Raising a lower bound a few operators at a time: the valence electrons of SeO⁺ at 1.33 Å

SeO⁺, with its nuclei 1.33 Å apart along z. We keep 11 electrons in 8 delocalized ROHF/def2-SVP orbitals of the doublet, named by their main parts, and freeze the other 30. Filled in the mean field: 1 = σ(Se–O), 2 = sp(O) − s(Se), 3 = πx(Se–O), 4 = sp(O) + s(Se) − σ(Se–O), 5 = πy(Se–O). Half filled: 6 = πx*(Se–O). Empty: 7 = πy*(Se–O), 8 = σ*(Se–O).

Let a_p and b_p remove an up and a down electron from orbital p, and E_pq = a_p†a_q + b_p†b_q. Then H = Σ h_pq E_pq + ½ Σ (pq|rs) (E_pq E_rs − δ_qr E_ps) is defined by these rounded integrals, with h_pq = h_qp and (pq|rs) = (qp|rs) = (rs|pq). Any others are set to zero. That can drop small repulsion integrals. With that and the rounding, this H is only a model of the active space. Energies are in millihartree.
h11 = −7380, h22 = −5597, h33 = −6096, h44 = −5320, h55 = −5963, h66 = −4492, h77 = −4796, h88 = −4699, h12 = −185, h14 = 473, h18 = 683, h24 = −898, h28 = 304, h36 = 778, h48 = −581, h57 = 908
(11|11) = 808, (11|22) = 512, (11|33) = 659, (11|44) = 506, (11|55) = 639, (11|66) = 428, (11|77) = 480, (11|88) = 557, (22|22) = 501, (22|33) = 491, (22|44) = 477, (22|55) = 479, (22|66) = 403, (22|77) = 427, (22|88) = 425, (33|33) = 628, (33|44) = 462, (33|55) = 554, (33|66) = 415, (33|77) = 433, (33|88) = 478, (44|44) = 479, (44|55) = 452, (44|66) = 403, (44|77) = 417, (44|88) = 430, (55|55) = 588, (55|66) = 387, (55|77) = 459, (55|88) = 470, (66|66) = 422, (66|77) = 383, (66|88) = 394, (77|77) = 434, (77|88) = 413, (88|88) = 462
(12|12) = 59, (13|13) = 114, (14|14) = 61, (15|15) = 110, (16|16) = 24, (17|17) = 33, (18|18) = 92, (23|23) = 39, (24|24) = 193, (25|25) = 38, (26|26) = 60, (27|27) = 60, (28|28) = 32, (34|34) = 21, (35|35) = 26, (36|36) = 103, (37|37) = 13, (38|38) = 29, (45|45) = 20, (46|46) = 43, (47|47) = 37, (48|48) = 58, (56|56) = 10, (57|57) = 131, (58|58) = 30, (67|67) = 19, (68|68) = 23, (78|78) = 28
(11|12) = 11, (11|14) = −122, (11|18) = −133, (11|24) = 143, (11|28) = −54, (11|36) = −129, (11|48) = 105, (11|57) = −145, (22|12) = 39, (22|18) = −43, (22|24) = 96, (22|28) = −9, (22|36) = −66, (22|48) = 39, (22|57) = −77, (33|12) = 45, (33|14) = −53, (33|18) = −98, (33|24) = 139, (33|28) = −40, (33|36) = −131, (33|48) = 82, (33|57) = −129, (44|12) = 17, (44|14) = −20, (44|18) = −54, (44|24) = 53, (44|28) = 3, (44|36) = −49, (44|48) = 25, (44|57) = −59, (55|12) = 35, (55|14) = −52, (55|18) = −86, (55|24) = 121, (55|28) = −41, (55|36) = −101, (55|48) = 74, (55|57) = −128, (66|12) = −17, (66|14) = −16, (66|18) = −16, (66|24) = −22, (66|28) = −23, (66|36) = 6, (66|48) = 3, (66|57) = −6, (77|14) = −22, (77|18) = −36, (77|24) = 22, (77|28) = −27, (77|36) = −31, (77|48) = 24, (77|57) = −35, (88|12) = −15, (88|14) = −63, (88|18) = −60, (88|24) = 31, (88|28) = −30, (88|36) = −42, (88|48) = 37, (88|57) = −48
(12|14) = 29, (12|18) = −31, (12|24) = 80, (12|28) = 15, (12|36) = −58, (12|48) = 23, (12|57) = −66, (13|16) = −33, (13|23) = 24, (13|26) = −49, (13|34) = 9, (13|38) = −12, (13|46) = 6, (13|68) = 37, (14|18) = 35, (14|24) = 2, (14|28) = 15, (14|36) = 10, (14|48) = −22, (14|57) = 10, (15|17) = −37, (15|25) = 17, (15|27) = −54, (15|45) = 8, (15|47) = 4, (15|58) = −6, (15|78) = 44, (16|23) = −26, (16|38) = 20, (16|46) = 15, (16|68) = −5, (17|25) = −29, (17|27) = 8, (17|45) = −2, (17|47) = 16, (17|58) = 24, (17|78) = −8, (18|24) = −57, (18|28) = −10, (18|36) = 69, (18|48) = −43, (18|57) = 79, (23|34) = 12, (23|38) = −17, (23|46) = −27, (24|36) = −112, (24|48) = 82, (24|57) = −124, (25|27) = −3, (25|45) = 9, (25|47) = −28, (25|58) = −18, (25|78) = −2, (26|34) = −25, (26|38) = −9, (26|46) = −31, (26|68) = −16, (27|45) = −27, (27|47) = −19, (27|58) = −10, (27|78) = −22, (28|36) = −4, (28|48) = −12, (28|57) = −6, (34|38) = 6, (34|46) = 4, (35|37) = −9, (35|56) = −7, (35|67) = 15, (36|48) = −48, (36|57) = 93, (37|56) = 11, (37|67) = 2, (38|46) = 8, (38|68) = 3, (45|47) = 2, (45|58) = 6, (46|68) = 3, (47|58) = 8, (47|78) = 5, (48|57) = −53, (56|67) = 4, (58|78) = 4

E₀ is the lowest energy of this finite-basis H for 11 electrons with total spin 1/2. ⟨H⟩ is linear in the moments γ_pq = ⟨E_pq⟩ and Γ(pq|rs) = ⟨E_pq E_rs⟩ − δ_qr γ_ps, the spin-free one- and two-electron reduced density matrices (RDMs). As H is real, we can take the state to be real, with γ_pq = γ_qp and Γ(pq|rs) = Γ(rs|pq) = Γ(qp|sr). Minimizing ⟨H⟩ over all values of the moments that meet a chosen set of necessary conditions is a semidefinite program, and gives a lower bound (the variational 2-RDM method, or bootstrap).

Our operators are the excitations E_pq, the triplet excitations M_pq = √6 b_p†a_q, the singlet pairs S_pq = b_q a_p + b_p a_q, the triplet pairs T_pq = √6 a_q a_p, the hole pairs S† and T†, and c_p = √2 a_p and c†. The square roots only clear fractions. Averaging a state over all directions of its spin leaves γ and Γ unchanged, so we always do so, for trial states too. Then γ and Γ determine the averages of our operators' products. Normal ordering gives
⟨E_pq†E_rs⟩ = δ_pr γ_qs + Γ(qp|rs)
⟨M_pq†M_rs⟩ = 3δ_pr γ_qs − Γ(qp|rs) − 2Γ(qs|rp)
⟨S_pq†S_rs⟩ = Γ(pr|qs) + Γ(ps|qr)
For holes, add 2δ_pq w_rs + 2δ_rs w_pq − δ_ps w_rq − δ_rq w_ps to each Γ(pq|rs), where w = δ − γ.

The N-representability conditions that we impose are:
- Sum rules, two for the number of electrons and one for the total spin: Σ γ_pp = 11, Σ_r Γ(pq|rr) = 10γ_pq and Σ Γ(pq|qp) = −40.
- Box bounds: 0 ≤ γ_pp ≤ 2, 0 ≤ Γ(pp|qq) ≤ 4, and any other γ is within ±1 and Γ within ±2.
- ⟨A†A⟩ ≥ 0 for each single operator A above.
- The square O†O has ⟨O†O⟩ ≥ 0 for every real combination O of the operators in a chosen basis, so that their moment matrix ⟨A†B⟩ is positive semidefinite. It has a block for each type of operator, and the constant 1 counts as type E. Complete blocks give the P (S, T), Q (S†, T†) and G (E, M) conditions.

This H is small enough to diagonalize, so we do that first. To make a trial state, we take the main kets of the exact lowest state, and optimize and round their amplitudes. This trial state, which we don't normalize, gives an upper bound. In its kets, pq creates the singlet pair a_p†b_q† + a_q†b_p†, pp creates a_p†b_p†, and a lone p creates a_p†.
ψ = 200|11 22 33 44 55 6⟩ − 27|11 22 33 44 77 6⟩ + 14|11 22 44 57 66 3⟩ − 9|11 22 44 55 66 3⟩ − 9|11 33 44 55 77 6⟩ + 8|11 22 33 44 57 6⟩ − 7|11 22 33 55 77 6⟩ − 7|11 22 48 55 66 3⟩ + 6|11 22 33 48 57 6⟩ − 6|11 22 33 55 88 6⟩ − 5|22 33 44 55 88 6⟩ + 4|11 22 33 44 67 5⟩ − 4|11 22 35 44 66 7⟩ − 4|11 22 44 66 77 3⟩ − 3|11 22 33 44 88 6⟩ − 3|11 22 44 55 88 6⟩ − 3|11 24 33 55 77 6⟩ + 3|11 26 33 44 55 8⟩ − 3|11 33 44 55 88 6⟩ − 3|14 22 33 55 88 6⟩ + 3|15 22 33 44 78 6⟩ − 3|18 22 33 44 57 6⟩ + 3|18 22 44 55 66 3⟩ − 2|11 22 33 48 77 6⟩ + 2|11 22 48 66 77 3⟩ + 2|11 24 55 66 77 3⟩ − 2|13 22 44 55 66 8⟩ + |11 22 48 57 66 3⟩ − |11 25 33 44 78 6⟩ − |18 22 44 66 77 3⟩
Its energy is U ≈ −38870.262, and its correlation energy, counted from its first ket, is 64. The orbitals hold 1.99, 1.99, 1.98, 1.99, 1.94, 1.02, 0.06 and 0.02 electrons, each rounded separately. By the gap we mean U minus the lower bound, and by a gain or loss a rise or fall of the lower bound. We also solve with complete blocks beforehand, and use that bound and E₀ to judge our progress and decide when to stop.

We start from the 180 operators that come nearest to annihilating ψ, and add 8 by a quick search that, after each solve, takes the candidate with the highest estimated gain per operator. That gives this basis:
Block E: all but the constant, E11, E22, E33, E44, E55, E61, E62, E63, E64, E65, E71, E72, E73, E74, E75, E76, E82, E83, E85 and E86
Block M: all but M61, M62, M64, M65, M71, M72, M73, M74, M76, M81, M82, M83, M84, M85 and M86
Block S: S17, S18, S27, S28, S37, S38, S47, S48, S57, S58, S66, S67, S68, S77, S78, S88
Block S†: all but S67†, S68† and S78†
Block T: T17, T18, T27, T28, T37, T38, T47, T48, T57, T58, T67, T68, T78
Block T†: all but T68† and T78†
Block c: c7, c8
Block c†: all but c6†, c7† and c8†
The bound is then −39191.

At each step we look for single operators or small groups that would rule out the current minimizer, and shortlist them, mainly by cheap estimates that use ψ. We try each candidate by solving again, and keep the one that raises the bound most per operator. Those that we show or work through are picked afterwards: the winner, and a sample that favours large gains and violations. Choices are made before rounding, and ties or very near ties are broken arbitrarily. Gains, losses and computed bounds follow from the rounded gaps, so a very small gain or loss shows as zero. Moments, matrix entries, weights and other diagnostics are each rounded from unrounded values, so they can disagree in the last digits, or show as zero when small. Numbers are computed in floating point unless they are called proved. Proved bounds are rounded outwards, and the windows between them come from the printed numbers, as do percentages. By the minimizer we mean the optimal moments, taken near their analytic centre if they aren't unique.

The dual solution is a certificate: it writes ⟨H⟩ as the bound plus nonnegative terms, such as weighted squares. A term's slack is its value in ψ, so the slacks add up to the gap and show where the bound, or ψ, falls short. In a tight certificate, an operator's square can therefore have a large weight only if the operator nearly annihilates ψ. A certificate's split into squares isn't unique, so squares that we quote in different places can come from different splits. If a square averages to −v at the minimizer, forcing it up to zero should raise the bound by about kv²/2, where k is its stiffness. A new operator often gains more than that, since it allows other squares too. One extra solve gives the stiffness of every square: 1/k = gᵀ(∇²Φ)⁻¹g, where g is the gradient of that average with respect to the independent moments, and Φ = −μ Σ log det is the interior-point solver's barrier, summed over the blocks and scalar inequalities, at the central path's point with μ = gap/200.

Step 1. The gap is 321. We try 24 candidates, and show 10.
Slack in each block or other part of the certificate, leaving out any that rounds to zero: box bounds 6, E 119, M 86, S† 27, T† 83.
Terms with most slack, taking at most one from each block: the square of E57 + 0.89 E36 + 0.52 E81 − 0.45 E84 + … with weight 128 has 116; the square of T35† + 0.59 T67† + 0.05 T37† + … with weight 96 has 74; the square of M14 − 0.93 M12 + 0.9 M57 + 0.8 M36 + … with weight 27 has 62.
(a) The minimizer has Γ(28|57) = 2 (0.01 in ψ; coefficient −12 in ⟨H⟩, counting every term with this moment), γ55 = 1.63, γ88 = 0.07, Γ(28|82) = −0.06 and Γ(57|75) = −0.48. For O = E28 − 0.8 E75,
⟨O†O⟩ = [γ88 + Γ(28|82)] + 0.64[γ55 + Γ(57|75)] − 1.6Γ(28|57) = 0.01 + 0.74 − 3.20 = −2.45, against 1.2 in ψ.
Adding E75 would give the enlarged matrix the lowest eigenvalue −1.9, whose eigenvector's square has stiffness 5.4, which suggests a gain of 10. It gains 158.
(b) The minimizer has γ55 = 1.63 (1.94 in ψ) and Γ(35|56) = −0.39 (−0.04 in ψ; coefficient −14 in ⟨H⟩). For A = E35, B = E67, C = E37 and D = E65,
⟨A†A⟩ = γ55 + Γ(35|53) = 0.177
⟨A†B⟩ = Γ(35|76) = −0.23, ⟨B†B⟩ = γ77 + Γ(67|76) = 0.36
⟨A†C⟩ = γ57 + Γ(35|73) = −0.14, ⟨B†C⟩ = Γ(37|76) = 0.04, ⟨C†C⟩ = γ77 + Γ(37|73) = 0.44
⟨A†D⟩ = Γ(35|56) = −0.39, ⟨B†D⟩ = γ57 + Γ(56|67) = 0.15, ⟨C†D⟩ = Γ(37|56) = −0.17, ⟨D†D⟩ = γ55 + Γ(56|65) = 1.15
So O = A + 0.4B + 0.3C + 0.3D has ⟨O†O⟩ = −0.11, against 0.077 in ψ.
Adding E65 would give eigenvalue −0.087 and stiffness 810, so we expect 3. It gains 3.
Gains from other candidates: the constant → 76; E63 → 154; M65 → 29; M73 → 25; M83 → 19; M85 → 14; S67† → 64; T68† → 24.
We keep E75, which moves an electron from πy(Se–O) to πy*(Se–O).

Step 2. The gap is 163.4. We try 24 candidates, and show 9.
Terms with most slack: the square of E36 + 0.49 E75 + 0.47 E18 + 0.47 E57 + … with weight 159 has 95.
The off-diagonal moments that lower the minimizer's energy most, relative to ψ, are Γ(11|36) = 0.53 (0.07 in ψ; coefficient −258 in ⟨H⟩), Γ(36|55) = 0.60 (0.08 in ψ; coefficient −202 in ⟨H⟩), Γ(33|57) = 0.48 (0.09 in ψ; coefficient −258 in ⟨H⟩) and Γ(33|36) = 0.42 (0.03 in ψ; coefficient −262 in ⟨H⟩).
The minimizer has Γ(28|36) = −2 (0.00 in ψ; coefficient −8 in ⟨H⟩), γ22 = 1.99, γ88 = 0.05, Γ(22|66) = 1.85, Γ(26|38) = 0.98, Γ(26|62) = −0.92, Γ(33|88) = 0.03 and Γ(38|83) = −0.02. For O = M38 − 0.6 M62,
⟨O†O⟩ = [3γ88 − 2Γ(33|88) − Γ(38|83)] + 0.36[3γ22 − 2Γ(22|66) − Γ(26|62)] + 1.2[Γ(26|38) + 2Γ(28|36)] = 0.11 + 1.15 − 3.62 = −2.36, against 1.1 in ψ.
Adding M62 would give eigenvalue −1.8 and stiffness 1.0, so we expect 1.6. It gains 1.8. The new minimizer satisfies this square mainly by moving Γ(28|36) from −2 to −0.17.
Other candidates:
add | lowest eigenvector of the enlarged matrix | eigenvalue −v | eigenvector's square in ψ | k | kv²/2 | gain
1 | 0.5 E36 + 0.4 E66 + 0.3 E57 − 0.5 + … | −0.26 | 0.15 | 1100 | 37 | 61.9
E11 | 0.5 E36 + 0.5 E66 − 0.4 E11 + 0.4 E57 + … | −0.35 | 0.19 | 480 | 29 | 61.2
E33 | 0.5 E36 − 0.4 E33 + 0.4 E57 + 0.4 E66 + … | −0.53 | 0.33 | 190 | 27 | 63.8
E55 | 0.6 E36 + 0.4 E66 − 0.4 E55 + 0.3 E57 + … | −0.35 | 0.21 | 340 | 21 | 56.1
E63 | 0.7 E28 + 0.6 E63 + 0.2 E18 − 0.2 E48 + … | −1.7 | 0.31 | 2.3 | 3.3 | 102.3
M61 | 0.9 M38 − 0.3 M61 − 0.2 M34 − 0.08 M31 + … | −0.27 | 0.22 | 110 | 4.0 | 7.9
S67† | 0.7 S35† + 0.6 S67† + 0.5 S56† + 0.08 S37† | −0.33 | 0.23 | 120 | 6.5 | 9.2
T68† | 0.8 T23† − 0.5 T68† + 0.2 T13† + 0.2 T34† + … | −2.0 | 0.81 | 1.1 | 2.2 | 32.1
We keep E63, which moves an electron from πx(Se–O) to πx*(Se–O). The new certificate has E63 in the square of E57 + E18 − 0.85 E48 + 0.48 E63 + …, with weight 104, and its cross terms with E63 supply 100 of the coefficient 138 of Γ(18|36) in ⟨H⟩.

Step 3. The gap is 61.1. We try 27 candidates, and show 9.
Slack by part: E 20, M 17, S† 18, T† 6.
Terms with most slack: the square of E18 − 0.85 E48 + 0.81 E57 + 0.78 E14 + … with weight 132 has 16; the square of M18 − 0.54 M28 + 0.4 M14 + 0.38 M48 + … with weight 59 has 11.
(a) The minimizer has Γ(36|57) = −0.47 (−0.15 in ψ; coefficient 186 in ⟨H⟩) and γ36 = 0.19 (0.03 in ψ; coefficient 1556 in ⟨H⟩). For A = E36, B = E66, C = E75 and D = 1,
⟨A†A⟩ = γ66 + Γ(36|63) = 0.218
⟨A†B⟩ = Γ(36|66) = 0.021, ⟨B†B⟩ = γ66 + Γ(66|66) = 0.93
⟨A†C⟩ = Γ(36|57) = −0.47, ⟨B†C⟩ = Γ(57|66) = −0.02, ⟨C†C⟩ = γ55 + Γ(57|75) = 1.54
⟨A†D⟩ = γ36 = 0.191, ⟨B†D⟩ = γ66 = 0.80, ⟨C†D⟩ = γ57 = 0.18, ⟨D†D⟩ = 1
So O = A + 0.5B + 0.4C − 0.6D has ⟨O†O⟩ = −0.10, against 0.21 in ψ.
Adding the constant would give eigenvalue −0.21 and stiffness 710, so we expect 16. It gains 29.6.
(b) The minimizer has Γ(46|68) = −0.120 (−0.01 in ψ; coefficient 6 in ⟨H⟩), γ48 = −0.081 (0.01 in ψ; coefficient −1162 in ⟨H⟩), Γ(68|86) = −0.044 (−0.01 in ψ; coefficient 23 in ⟨H⟩), γ44 = 1.97, γ88 = 0.061 and Γ(46|64) = −0.77. For O = E68 + 0.2 E64,
⟨O†O⟩ = [γ88 + Γ(68|86)] + 0.04[γ44 + Γ(46|64)] + 0.4[γ48 + Γ(46|68)] = 0.0170 + 0.0480 − 0.0804 = −0.0154, against 0.046 in ψ.
Adding E64 would give eigenvalue −0.032 and stiffness 570, so we expect 0.3. It gains 0.7.
(c) The minimizer has Γ(67|76) = −0.25 (−0.04 in ψ; coefficient 19 in ⟨H⟩), Γ(36|57) = −0.47 (−0.15 in ψ; coefficient 186 in ⟨H⟩), Γ(33|55) = 3.46, Γ(35|53) = −1.72, Γ(37|56) = −0.02 and Γ(66|77) = 0.26. For O = S67 + 0.3 S35,
⟨O†O⟩ = [Γ(66|77) + Γ(67|76)] + 0.09[Γ(33|55) + Γ(35|53)] + 0.6[Γ(36|57) + Γ(37|56)] = 0.010 + 0.157 − 0.294 = −0.127, against 0.15 in ψ.
Adding S35 would give eigenvalue −0.12 and stiffness 100, so we expect 0.7. It gains 0.3.
Gains from other candidates: E33 → 29.4; E44 → 28.0; E55 → 28.8; E83 → 0.2; M84 → 0.5; M85 → 1.2.
We keep the constant.

Step 4. The gap is 31.5. We try 27 candidates, and show 9.
Slack by part: E 6.7, M 11.7, S 0.4, S† 10.5, T† 2.2.
Terms with most slack: the square of S11† − 0.81 S24† + 0.75 S22† + 0.69 S55† + … with weight 41 has 6; the square of M18 − 0.54 M28 + 0.36 M48 + 0.29 M57 + … with weight 89 has 6.
(a) The minimizer has Γ(58|58) = −0.23 (−0.03 in ψ; coefficient 30 in ⟨H⟩), Γ(55|55) = 1.90, Γ(57|57) = −0.20, Γ(77|77) = 0.09, Γ(78|78) = −0.014 and Γ(88|88) = 0.012. For O = S88 + 0.4 S77 + 0.2 S55,
⟨O†O⟩ = 2Γ(88|88) + 0.32Γ(77|77) + 0.08Γ(55|55) + 1.6Γ(78|78) + 0.8Γ(58|58) + 0.32Γ(57|57) = 0.024 + 0.029 + 0.152 − 0.022 − 0.184 − 0.064 = −0.065, against 0.084 in ψ.
Adding S55 would give eigenvalue −0.072 and stiffness 200, so we expect 0.5. It gains 0.9.
(b) The minimizer has Γ(37|56) = −0.14 (0.05 in ψ; coefficient 22 in ⟨H⟩) and Γ(33|55) = 3.77 (3.86 in ψ). For A = S35† and B = S67†,
⟨A†A⟩ = 2 − γ33 − γ55 + Γ(33|55) + Γ(35|53) = 0.00
⟨A†B⟩ = Γ(36|57) + Γ(37|56) = −0.38, ⟨B†B⟩ = 2 − γ66 − γ77 + Γ(66|77) + Γ(67|76) = 0.90
So O = A + 0.4B has ⟨O†O⟩ = −0.16, against 0.081 in ψ.
Adding S67† would give eigenvalue −0.14 and stiffness 260, so we expect 2.5. It gains 4.9.
(c) The minimizer has γ66 = 0.940 (1.02 in ψ), Γ(38|68) = −0.12 (0.00 in ψ; coefficient 6 in ⟨H⟩), Γ(26|68) = 0.14 (0.03 in ψ; coefficient −32 in ⟨H⟩), γ88 = 0.026, Γ(26|62) = −0.933, Γ(26|83) = 0.000, Γ(38|83) = −0.024 and Γ(68|86) = 0.00. For O = E26 − E38 − 0.3 E86,
⟨O†O⟩ = [γ66 + Γ(26|62)] + [γ88 + Γ(38|83)] + 0.09[γ66 + Γ(68|86)] − 2Γ(26|83) − 0.6Γ(26|68) + 0.6Γ(38|68) = 0.007 + 0.002 + 0.085 + 0.000 − 0.084 − 0.072 = −0.062, against 0.078 in ψ.
Adding E86 would give eigenvalue −0.040 and stiffness 860, so we expect 0.7. It gains 1.3.
Gains from other candidates: E65 → 0.4; M71 → 0.4; M81 → 0.8; M85 → 2.0; S36 → 0.4; S36 and S55 → 1.6.
We keep S67†, which puts a singlet pair into πx*(Se–O) and πy*(Se–O). To see why S35† and S67† go together, note that S35†|11 22 44 57 66 3⟩ = −S67†|11 22 33 44 55 6⟩ and S35†|11 22 35 44 66 7⟩ = 2 S67†|11 22 33 44 55 6⟩. In ψ, |11 22 44 57 66 3⟩, |11 22 35 44 66 7⟩ and |11 22 33 44 55 6⟩ have amplitudes 14, −4 and 200, so they cancel in S35† + 0.11 S67†. Its square averages to 0.00056 in ψ, against 0.012 for S35† alone. The new certificate has S67† in the square of S35† − 0.17 S37† + 0.12 S67† − 0.1 S56†, with weight 109, and its cross terms with S67† supply −2.5 of the coefficient −12 of Γ(57|66) in ⟨H⟩.

Step 5. The gap is 26.58. We try 30 candidates, and show 8.
(a) The minimizer has Γ(11|55) = 3.842 (3.877 in ψ) and Γ(17|58) = −0.08 (0.00 in ψ; coefficient 48 in ⟨H⟩). For A = S15† and B = S78†,
⟨A†A⟩ = 2 − γ11 − γ55 + Γ(11|55) + Γ(15|51) = 0.001
⟨A†B⟩ = Γ(17|58) + Γ(18|57) = −0.22, ⟨B†B⟩ = 2 − γ77 − γ88 + Γ(77|88) + Γ(78|87) = 1.84
So O = A + 0.1B has ⟨O†O⟩ = −0.025, against 0.0059 in ψ.
Adding S78† would give eigenvalue −0.035 and stiffness 2400, so we expect 1.5. It gains 3.17.
(b) The minimizer has Γ(58|58) = −0.16 (−0.03 in ψ; coefficient 30 in ⟨H⟩), Γ(78|78) = −0.010 (0.007 in ψ; coefficient 28 in ⟨H⟩), Γ(77|77) = 0.018 (0.044 in ψ), Γ(55|55) = 1.92, Γ(57|57) = −0.24 and Γ(88|88) = 0.01. For O = S77 + 0.8 S88 + 0.2 S55,
⟨O†O⟩ = 2Γ(77|77) + 1.28Γ(88|88) + 0.08Γ(55|55) + 3.2Γ(78|78) + 0.8Γ(57|57) + 0.64Γ(58|58) = 0.036 + 0.013 + 0.154 − 0.032 − 0.192 − 0.102 = −0.123, against 0.047 in ψ.
Adding S55 would give eigenvalue −0.077 and stiffness 95, so we expect 0.28. It gains 0.83.
Gains from other candidates: E83 → 0.82; E85 → 0.91; M81 → 1.10; M85 → 1.24; M86 → 0.08; T68† → 0.62.
We keep S78†, which puts a singlet pair into πy*(Se–O) and σ*(Se–O). Note that S15†|15 22 33 44 78 6⟩ = −2 S78†|11 22 33 44 55 6⟩ and S15†|18 22 33 44 57 6⟩ = S78†|11 22 33 44 55 6⟩. In ψ, |15 22 33 44 78 6⟩, |18 22 33 44 57 6⟩ and |11 22 33 44 55 6⟩ have amplitudes 3, −3 and 200, so they cancel in S15† + 0.045 S78†. Its square averages to 0.000036 in ψ, against 0.0039 for S15† alone. The new certificate has S78† in the square of S15† − 0.25 S27† − 0.22 S25† + 0.08 S78† + …, with weight 169, and its cross terms with S78† supply 25 of the coefficient 158 of Γ(18|57) in ⟨H⟩.

Step 6. The gap is 23.41. We try 30 candidates, and show 11.
Slack by part: E 4.0, M 8.2, S 0.4, S† 8.9, T† 1.9.
Terms with most slack: the square of S11† − 0.98 S24† + 0.9 S22† + 0.84 S55† + … with weight 32 has 5; the square of M18 − 0.95 M28 + 0.56 M48 − 0.22 M33 + … with weight 53 has 3.3; the square of E18 + 0.88 E57 − 0.79 E48 + 0.7 E36 + … with weight 167 has 2.9.
(a) The minimizer has Γ(22|66) = 1.93 (2.03 in ψ) and Γ(11|33) = 3.919 (3.952 in ψ). For A = S13†, B = S26† and C = S68†,
⟨A†A⟩ = 2 − γ11 − γ33 + Γ(11|33) + Γ(13|31) = 0.001
⟨A†B⟩ = Γ(12|36) + Γ(16|32) = 0.001, ⟨B†B⟩ = 2 − γ22 − γ66 + Γ(22|66) + Γ(26|62) = 0.005
⟨A†C⟩ = Γ(16|38) + Γ(18|36) = −0.12, ⟨B†C⟩ = −γ28 + Γ(26|68) + Γ(28|66) = 0.12, ⟨C†C⟩ = 2 − γ66 − γ88 + Γ(66|88) + Γ(68|86) = 1.02
So O = A − 0.9B + 0.2C has ⟨O†O⟩ = −0.047, against 0.021 in ψ.
Adding S68† would give eigenvalue −0.041 and stiffness 1600, so we expect 1.3. It gains 3.18.
(b) The minimizer has Γ(38|68) = −0.110 (0.00 in ψ; coefficient 6 in ⟨H⟩), Γ(33|66) = 1.90, Γ(36|63) = −0.93 and Γ(88|88) = 0.010. For O = S88 + 0.2 S36,
⟨O†O⟩ = 2Γ(88|88) + 0.04[Γ(33|66) + Γ(36|63)] + 0.8Γ(38|68) = 0.020 + 0.039 − 0.088 = −0.029, against 0.050 in ψ.
Adding S36 would give eigenvalue −0.047 and stiffness 70, so we expect 0.08. It gains 0.31.
Gains from other candidates: E62 → 0.51; E62 and E83 → 1.32; E72 → 0.16; E86 → 0.76; M82 → 0.66; M83 → 0.48; M85 → 0.55; S33, S36 and S55 → 1.72; S55 → 0.84.
We keep S68†, which puts a singlet pair into πx*(Se–O) and σ*(Se–O).

Step 7. The gap is 20.23. We try 29 candidates, and show 12.
(a) The minimizer has Γ(38|38) = −0.15 (−0.03 in ψ; coefficient 29 in ⟨H⟩), Γ(38|68) = −0.11 (0.00 in ψ; coefficient 6 in ⟨H⟩), γ33 = 1.97, γ88 = 0.023, Γ(38|83) = −0.020, Γ(38|86) = 0.000 and Γ(68|86) = −0.016. For O = E38 + 0.6 E68 + 0.1 E83,
⟨O†O⟩ = [γ88 + Γ(38|83)] + 0.36[γ88 + Γ(68|86)] + 0.01[γ33 + Γ(38|83)] + 1.2Γ(38|86) + 0.2Γ(38|38) + 0.12Γ(38|68) = 0.0030 + 0.0025 + 0.0195 + 0.0000 − 0.0300 − 0.0132 = −0.0182, against 0.018 in ψ.
Adding E83 would give eigenvalue −0.023 and stiffness 1600, so we expect 0.42. It gains 0.96.
(b) The minimizer has Γ(58|58) = −0.17 (−0.03 in ψ; coefficient 30 in ⟨H⟩), Γ(77|77) = 0.018 (0.044 in ψ), Γ(78|78) = −0.005 (0.007 in ψ; coefficient 28 in ⟨H⟩), Γ(55|55) = 1.91, Γ(57|57) = −0.23 and Γ(88|88) = 0.006. For O = S77 + S88 + 0.2 S55,
⟨O†O⟩ = 2Γ(77|77) + 2Γ(88|88) + 0.08Γ(55|55) + 4Γ(78|78) + 0.8Γ(57|57) + 0.8Γ(58|58) = 0.036 + 0.012 + 0.153 − 0.020 − 0.184 − 0.136 = −0.139, against 0.052 in ψ.
Adding S55 would give eigenvalue −0.071 and stiffness 130, so we expect 0.33. It gains 0.97.
Gains from other candidates: E64 → 0.33; M62 → 0.09; M83 → 0.44; M85 → 0.73; S33 → 0.34; S33, S36 and S55 → 2.05; S36 → 0.41; S36 and S55 → 1.49; T68† → 0.35; T78† → 0.27.
We keep S55, which takes a singlet pair from πy(Se–O). Note that S77|11 22 33 44 77 6⟩ = S55|11 22 33 44 55 6⟩. These kets have amplitudes −27 and 200 in ψ, so they cancel in S77 + 0.14 S55. Its square averages to 0.019 in ψ, against 0.087 for S77 alone. The new certificate has S55 in the square of S88 + 0.49 S77 + 0.2 S66 + 0.11 S55 + …, with weight 20, and its cross terms with S55 supply 8.8 of the coefficient 30 of Γ(58|58) in ⟨H⟩.

Step 8. The gap is 19.26. We try 29 candidates, and show 10.
(a) The minimizer has Γ(38|38) = −0.15 (−0.03 in ψ; coefficient 29 in ⟨H⟩) and Γ(38|68) = −0.11 (0.00 in ψ; coefficient 6 in ⟨H⟩). For A = M68, B = M38 and C = M83,
⟨A†A⟩ = 3γ88 − 2Γ(66|88) − Γ(68|86) = 0.010
⟨A†B⟩ = −2Γ(36|88) − Γ(38|86) = 0.007, ⟨B†B⟩ = 3γ88 − 2Γ(33|88) − Γ(38|83) = 0.029
⟨A†C⟩ = −3Γ(38|68) = 0.33, ⟨B†C⟩ = −3Γ(38|38) = 0.46, ⟨C†C⟩ = 3γ33 − 2Γ(33|88) − Γ(38|83) = 5.86
So O = A + 0.9B − 0.1C has ⟨O†O⟩ = −0.044, against 0.068 in ψ.
Adding M83 would give eigenvalue −0.034 and stiffness 340, so we expect 0.20. It gains 0.37.
(b) The minimizer has Γ(38|38) = −0.154 (−0.03 in ψ; coefficient 29 in ⟨H⟩), Γ(38|68) = −0.11 (0.00 in ψ; coefficient 6 in ⟨H⟩), γ33 = 1.97, γ88 = 0.024, Γ(38|83) = −0.019, Γ(38|86) = 0.000 and Γ(68|86) = −0.016. For O = E38 + 0.6 E68 + 0.1 E83,
⟨O†O⟩ = [γ88 + Γ(38|83)] + 0.36[γ88 + Γ(68|86)] + 0.01[γ33 + Γ(38|83)] + 1.2Γ(38|86) + 0.2Γ(38|38) + 0.12Γ(38|68) = 0.0050 + 0.0029 + 0.0195 + 0.0000 − 0.0308 − 0.0132 = −0.0166, against 0.018 in ψ.
Adding E83 would give eigenvalue −0.023 and stiffness 1500, so we expect 0.40. It gains 0.90.
Gains from other candidates: E74 → 0.37; E86 → 0.29; M71 → 0.12; M74 → 0.16; M84 → 0.18; S33 → 0.56; S36 → 0.52; T68† → 0.33.
We keep E83, which moves an electron from πx(Se–O) to σ*(Se–O).

Step 9. The gap is 18.36. We try 29 candidates, and show 12.
(a) The minimizer has Γ(47|74) = −0.13 (−0.06 in ψ; coefficient 37 in ⟨H⟩) and Γ(47|58) = −0.15 (−0.06 in ψ; coefficient 16 in ⟨H⟩). For A = E58, B = E47, C = E74 and D = E85,
⟨A†A⟩ = γ88 + Γ(58|85) = 0.002
⟨A†B⟩ = Γ(47|85) = 0.004, ⟨B†B⟩ = γ77 + Γ(47|74) = 0.011
⟨A†C⟩ = Γ(47|58) = −0.15, ⟨B†C⟩ = Γ(47|47) = −0.11, ⟨C†C⟩ = γ44 + Γ(47|74) = 1.85
⟨A†D⟩ = Γ(58|58) = −0.11, ⟨B†D⟩ = Γ(47|58) = −0.15, ⟨C†D⟩ = Γ(47|85) = 0.00, ⟨D†D⟩ = γ55 + Γ(58|85) = 1.91
So O = A + 0.7B + 0.1C + 0.1D has ⟨O†O⟩ = −0.038, against 0.013 in ψ.
Adding E74 and E85 would give eigenvalue −0.031 and stiffness 800, so we expect 0.38. They gain 1.35, and separately they gain 0.56 and 0.34.
(b) The minimizer has Γ(38|38) = −0.117 (−0.03 in ψ; coefficient 29 in ⟨H⟩), Γ(58|58) = −0.107 (−0.03 in ψ; coefficient 30 in ⟨H⟩), Γ(33|33) = 1.95, Γ(35|35) = 0.01, Γ(55|55) = 1.90 and Γ(88|88) = 0.0117. For O = S88 + 0.06 S33 + 0.06 S55,
⟨O†O⟩ = 2Γ(88|88) + 0.0072Γ(33|33) + 0.0072Γ(55|55) + 0.24Γ(38|38) + 0.24Γ(58|58) + 0.0144Γ(35|35) = 0.0234 + 0.0140 + 0.0137 − 0.0281 − 0.0257 + 0.0001 = −0.0026, against 0.024 in ψ.
Adding S33 would give eigenvalue −0.013 and stiffness 970, so we expect 0.08. It gains 0.31.
Gains from other candidates: E64 → 0.29; E72, E74 and E85 → 1.55; E74 → 0.56; M64 → 0.14; M82 → 0.49; M85 → 0.09; S36 → 0.18; S44 → 0.22; T68† → 0.19; T78† → 0.22.
We keep E74 and E85. The new certificate has E85 in the square of E17 + 0.78 E58 + 0.34 E47 + 0.06 E85 + …, with weight 103, and its cross terms with E85 supply 9.3 of the coefficient 30 of Γ(58|58) in ⟨H⟩.

Step 10. The gap is 17.01. We try 29 candidates, and show 10.
Terms with most slack: the square of S22† − 0.99 S24† + 0.93 S11† + 0.65 S44† + … with weight 55 has 2.6; the square of E18 + 0.96 E57 − 0.82 E48 + 0.8 E36 + … with weight 147 has 2.5.
add | eigenvector | −v | in ψ | k | kv²/2 | gain
E44 | 0.5 E57 + 0.3 E28 + 0.2 E44 − 0.6 + … | −0.0011 | 0.0032 | 22000 | 0.01 | 0.17
E62, E64, E86 | 0.9 E38 − 0.2 E26 + 0.2 E68 + 0.1 E46 + … | −0.018 | 0.017 | 1900 | 0.31 | 0.99
E64 | E38 + 0.2 E34 − 0.1 E68 + 0.1 E64 + … | −0.011 | 0.0088 | 2500 | 0.15 | 0.52
E72 | 0.7 E27 − 0.5 E58 − 0.4 E47 + 0.07 E72 + … | −0.0084 | 0.0056 | 5300 | 0.19 | 0.20
M81 | 0.7 M28 − 0.6 M18 − 0.3 M57 + 0.04 M81 + … | −0.0077 | 0.016 | 2100 | 0.06 | 0.16
M82 | 0.7 M28 − 0.4 M48 − 0.4 M57 − 0.05 M82 + … | −0.012 | 0.026 | 2000 | 0.14 | 0.36
S11 | 0.8 S88 + 0.5 S77 + 0.2 S66 + 0.04 S11 + … | −0.0055 | 0.020 | 720 | 0.01 | 0.10
S33 | 0.9 S88 + 0.4 S77 + 0.3 S66 + 0.05 S33 + … | −0.010 | 0.027 | 1000 | 0.05 | 0.18
S36 | 0.8 S77 + 0.4 S88 − 0.3 S66 + 0.1 S36 + … | −0.017 | 0.036 | 31 | <0.01 | 0.09
T68† | 0.8 T34† + 0.4 T26† + 0.3 T23† − 0.09 T68† + … | −0.018 | 0.0094 | 670 | 0.11 | 0.30
We keep E64. Note that E38|11 22 48 55 66 3⟩ = E64|11 22 33 44 55 6⟩. These kets have amplitudes −7 and 200 in ψ, so they cancel in E38 + 0.035 E64. Its square averages to 0.00058 in ψ, against 0.0018 for E38 alone. The new certificate has E64 in the square of E38 + 0.87 E16 + 0.3 E13 + 0.08 E64 + …, with weight 67, and its cross terms with E64 supply 10 of the coefficient 16 of Γ(38|46) in ⟨H⟩.

Step 11. The gap is 16.49. We try 31 candidates, and show 7.
add | eigenvector | −v | in ψ | k | kv²/2 | gain
E33 | 0.7 E57 − 0.3 E33 − 0.3 E28 + 0.5 + … | −0.0037 | 0.0026 | 9900 | 0.07 | 0.39
E33, E55 | 0.5 E57 − 0.4 E36 + 0.3 E55 − 0.3 E28 + … | −0.0072 | 0.0052 | 1100 | 0.03 | 0.63
E62, E86 | 0.7 E38 + 0.5 E68 − 0.4 E26 + 0.2 E46 + … | −0.011 | 0.017 | 3000 | 0.18 | 0.47
M74 | 0.8 M78 + 0.3 M47 + 0.3 M17 − 0.04 M74 + … | −0.0044 | 0.014 | 1900 | 0.02 | 0.09
M82 | 0.7 M28 − 0.4 M48 − 0.4 M57 − 0.05 M82 + … | −0.012 | 0.023 | 1800 | 0.13 | 0.31
S22, S36 | 0.8 S77 + 0.5 S88 − 0.2 S66 + 0.2 S57 + … | −0.035 | 0.034 | 50 | 0.03 | 0.36
S33 | 0.8 S88 + 0.4 S77 + 0.3 S66 + 0.05 S33 + … | −0.0094 | 0.028 | 1100 | 0.05 | 0.15
We keep E33, which counts the electrons in πx(Se–O).

Step 12. The gap is 16.10. We try 29 candidates, and show 8.
add | eigenvector | −v | in ψ | k | kv²/2 | gain
E55 | 0.6 E36 + 0.3 E28 − 0.3 E55 + 0.3 + … | −0.0031 | 0.0051 | 3700 | 0.02 | 0.24
E62 | 0.7 E38 + 0.6 E68 + 0.2 E31 − 0.09 E62 + … | −0.0075 | 0.011 | 4300 | 0.12 | 0.37
E72 | 0.7 E27 − 0.5 E58 − 0.4 E47 + 0.07 E72 + … | −0.0085 | 0.0057 | 5400 | 0.20 | 0.26
M82 | 0.7 M28 − 0.4 M48 − 0.4 M57 − 0.05 M82 + … | −0.012 | 0.023 | 1900 | 0.14 | 0.31
M84 | 0.7 M48 − 0.5 M28 + 0.4 M57 − 0.04 M84 + … | −0.0084 | 0.018 | 1400 | 0.05 | 0.19
S22, S36, S44 | 0.8 S77 + 0.5 S88 − 0.2 S66 + 0.1 S36 + … | −0.045 | 0.026 | 49 | 0.05 | 0.51
S36 | 0.8 S77 − 0.4 S66 + 0.3 S88 + 0.2 S36 + … | −0.024 | 0.043 | 26 | 0.01 | 0.10
T68† | 0.7 T34† + 0.5 T26† + 0.4 T23† − 0.07 T68† + … | −0.012 | 0.0058 | 1000 | 0.07 | 0.18
We keep E62, which moves an electron from sp(O) − s(Se) to πx*(Se–O).

In tables, O combines the new operators, and perhaps some already in the basis, so that its square has a negative average at the minimizer.

Steps 13 to 18, showing only what we keep:
step | gap | add | O | ⟨O†O⟩ | in ψ | gain
13 | 15.73 | E72 | E58 − 0.8 E27 − 0.1 E72 + 0.07 E85 + 0.06 E74 | −0.0082 | 0.013 | 0.33
14 | 15.40 | E55 | (no short one found with round coefficients and a sizeable violation) | – | – | 0.26
15 | 15.14 | M82 | M28 − 0.3 M57 + 0.1 M77 + 0.07 M66 + 0.06 M75 − 0.04 M82 | −0.0034 | 0.013 | 0.28
16 | 14.86 | M84 | M48 + 0.27 M57 − 0.04 M66 − 0.04 M75 − 0.04 M84 + 0.02 M82 | −0.0015 | 0.0080 | 0.25
17 | 14.61 | T68† | T34† + 0.4 T26† − 0.06 T68† | −0.0076 | 0.0024 | 0.21
18 | 14.40 | M81 | M18 − 0.6 M28 − 0.04 M75 − 0.04 M81 − 0.03 M63 + 0.03 M82 | −0.0055 | 0.010 | 0.19

At steps 14 and 17 we also tried adding many operators at once and pruning them, but got no better small group. With 19 operators added, the bound is −38884.47 and the gap is 14.21. We stop here, because little is left to gain in this way.

To judge what completing one block would gain, we can add up kv²/2 over the negative eigenvectors that it would have at the last minimizer:
block | lowest eigenvalue | Σ kv²/2 | gain
E | −0.0064 | 0.15 | 0.64
M | −0.0095 | 0.21 | 0.62
S | −0.052 | 0.12 | 0.91
T | 0.018 | 0 | 0.00
T† | −0.0046 | 0.09 | 0.16
Completing every block, which gives all of P, Q and G, would leave a gap of 12.21. Adding the T1 and T2 conditions as well, ⟨O†O + OO†⟩ ≥ 0 for every cubic O, would leave 5.19.

To see which of the first 17 choices still matter, we take each out of the final basis in turn:
operators | gain when added | loss if removed now
E75 | 158 | 57.8
E63 | 102.3 | 33.3
1 | 29.6 | 0.16
S67† | 4.9 | 5.02
S78† | 3.17 | 2.96
S68† | 3.18 | 2.42
S55 | 0.97 | 0.38
E83 | 0.90 | 1.11
E74, E85 | 1.35 | 1.42
E64 | 0.52 | 0.31
E33 | 0.39 | 0.70
E62 | 0.37 | 0.42
E72 | 0.33 | 0.28
E55 | 0.26 | 0.35
M82 | 0.28 | 0.44
M84 | 0.25 | 0.26
T68† | 0.21 | 0.19

The sum-of-squares certificate for the conditions that we chose, rounded to rational numbers and verified in exact arithmetic, proves E₀ ≥ −38884.48. These are some of its main squares:
weight | operator | slack
345 | E18 − 0.4 E48 + 0.3 E57 + 0.33 + … | 1.1
153 | S24† − 0.45 S14† − 0.41 S22† − 0.2 S28† + … | 0.6
146 | S11† − 0.41 S14† − 0.27 S18† + 0.25 S22† + … | 0.7
137 | E57 + 0.65 E36 − 0.35 E42 − 0.35 E12 + … | 1.2
102 | S35† − 0.15 S37† + 0.14 S67† − 0.06 S56† | 0.2
82 | E48 + 0.29 E42 − 0.23 E28 − 0.24 + … | 0.2
Since E18 puts an electron into the nearly full σ(Se–O), it nearly annihilates ψ, and its square averages to only 0.0071 there.

With the trial state, we have proved −38884.48 ≤ E₀ ≤ −38870.26, a window of 14.22, or 22% of ψ's correlation energy. Our earlier diagonalization gave E₀ ≈ −38872.96, so the lower bound is off by 11.52 and the upper by 2.70.